Energy bounds for the spin-½ XX chain with correlated random bonds

An infinite chain has spins Sₙ of length ½ (ħ = 1). A bond of type A adds SˣₙSˣₙ₊₁ + SʸₙSʸₙ₊₁ to H, and one of type B adds 0.5 (SˣₙSˣₙ₊₁ + SʸₙSʸₙ₊₁). The letters form a Markov chain: A follows A with probability 1/4, and follows B with probability 1. Bound the ground-state energy per site, e.

Bounds are rounded outwards (lower ones down, upper ones up). Gaps and percentages come from the printed numbers.

A and B have frequencies 4/7 and 3/7. Share each term equally among the windows of three spins that hold it. H is the sum of the windows' operators, so e is at least the mean of their lowest levels.

bonds | frequency | operator | lowest level
AA | 1/7 | 0.5 (Sˣ₁Sˣ₂ + Sʸ₁Sʸ₂) + 0.5 (Sˣ₂Sˣ₃ + Sʸ₂Sʸ₃) | −√2/4 ≈ −0.3536
AB | 3/7 | 0.5 (Sˣ₁Sˣ₂ + Sʸ₁Sʸ₂) + 0.25 (Sˣ₂Sˣ₃ + Sʸ₂Sʸ₃) | −√5/8 ≈ −0.2795
BA | 3/7 | 0.25 (Sˣ₁Sˣ₂ + Sʸ₁Sʸ₂) + 0.5 (Sˣ₂Sˣ₃ + Sʸ₂Sʸ₃) | −√5/8 ≈ −0.2795

So e ≥ −0.2901.

On five spins equal shares give −0.2820. Shares may depend on the word, if they still add up along the chain. These optimized and rounded ones do better:

bonds | frequency | operator | lowest level
AAAA | 1/112 | 0.2 (Sˣ₁Sˣ₂ + Sʸ₁Sʸ₂) + 0.3 (Sˣ₂Sˣ₃ + Sʸ₂Sʸ₃) + 0.3 (Sˣ₃Sˣ₄ + Sʸ₃Sʸ₄) + 0.2 (Sˣ₄Sˣ₅ + Sʸ₄Sʸ₅) | −(2 + √22)/20 ≈ −0.3345
AAAB | 3/112 | 0.2 (Sˣ₁Sˣ₂ + Sʸ₁Sʸ₂) + 0.35 (Sˣ₂Sˣ₃ + Sʸ₂Sʸ₃) + 0.45 (Sˣ₃Sˣ₄ + Sʸ₃Sʸ₄) + 0.1 (Sˣ₄Sˣ₅ + Sʸ₄Sʸ₅) | −0.3782
AABA | 3/28 | 0.15 (Sˣ₁Sˣ₂ + Sʸ₁Sʸ₂) + 0.25 (Sˣ₂Sˣ₃ + Sʸ₂Sʸ₃) + 0.15 (Sˣ₃Sˣ₄ + Sʸ₃Sʸ₄) + 0.1 (Sˣ₄Sˣ₅ + Sʸ₄Sʸ₅) | −0.2186
ABAA | 3/28 | 0.1 (Sˣ₁Sˣ₂ + Sʸ₁Sʸ₂) + 0.15 (Sˣ₂Sˣ₃ + Sʸ₂Sʸ₃) + 0.25 (Sˣ₃Sˣ₄ + Sʸ₃Sʸ₄) + 0.15 (Sˣ₄Sˣ₅ + Sʸ₄Sʸ₅) | −0.2186
ABAB | 9/28 | 0.1 (Sˣ₁Sˣ₂ + Sʸ₁Sʸ₂) + 0.15 (Sˣ₂Sˣ₃ + Sʸ₂Sʸ₃) + 0.4 (Sˣ₃Sˣ₄ + Sʸ₃Sʸ₄) + 0.1 (Sˣ₄Sˣ₅ + Sʸ₄Sʸ₅) | −(2 + √77)/40 ≈ −0.2694
BAAA | 3/112 | 0.1 (Sˣ₁Sˣ₂ + Sʸ₁Sʸ₂) + 0.45 (Sˣ₂Sˣ₃ + Sʸ₂Sʸ₃) + 0.35 (Sˣ₃Sˣ₄ + Sʸ₃Sʸ₄) + 0.2 (Sˣ₄Sˣ₅ + Sʸ₄Sʸ₅) | −0.3782
BAAB | 9/112 | 0.1 (Sˣ₁Sˣ₂ + Sʸ₁Sʸ₂) + 0.5 (Sˣ₂Sˣ₃ + Sʸ₂Sʸ₃) + 0.5 (Sˣ₃Sˣ₄ + Sʸ₃Sʸ₄) + 0.1 (Sˣ₄Sˣ₅ + Sʸ₄Sʸ₅) | −(1 + √51)/20 ≈ −0.4071
BABA | 9/28 | 0.1 (Sˣ₁Sˣ₂ + Sʸ₁Sʸ₂) + 0.4 (Sˣ₂Sˣ₃ + Sʸ₂Sʸ₃) + 0.15 (Sˣ₃Sˣ₄ + Sʸ₃Sʸ₄) + 0.1 (Sˣ₄Sˣ₅ + Sʸ₄Sʸ₅) | −(2 + √77)/40 ≈ −0.2694

So e ≥ −0.2760.

From above, cut the chain into blocks in symmetrized ground states, so that cut bonds average to zero. For example, open blocks have ground energies −0.500 for A, −0.250 for B, −1.118 for AAA, −0.901 for AAB, −1.031 for ABA and −0.707 for BAB. Cuts chosen from left to right, each after seeing the bonds of the longest allowed block and the next bond, give e ≤ −0.228 for blocks of up to 2 spins, −0.253 for 4, −0.259 for 6, −0.261 for 8 and −0.263 for 10.

In the optimized lower bounds below, each window may pass to the next any operator on their common spins, which can beat the shares printed above. A gap is the distance to −0.263, as a fraction of |e| ≈ 0.263.

spins | words | equal shares | gap | optimized | gap | time
3 | 3 | −0.2901 | 10% | −0.2901 | 10% | 0.06 s
4 | 5 | −0.301 | 14% | −0.288 | 9.5% | 0.2 s
5 | 8 | −0.2820 | 7.2% | −0.276 | 4.9% | 0.5 s
6 | 13 | −0.286 | 8.7% | −0.275 | 4.6% | 2 s

Hence −0.275 ≤ e ≤ −0.263. The lower bound comes from the optimized windows of six spins in this table, by a separate certificate that is not printed. As an uncertified estimate, a matrix-product state on a typical sample of 1500 bonds has −0.268 per site, which suggests that roughly 42% of this gap is the upper bound's.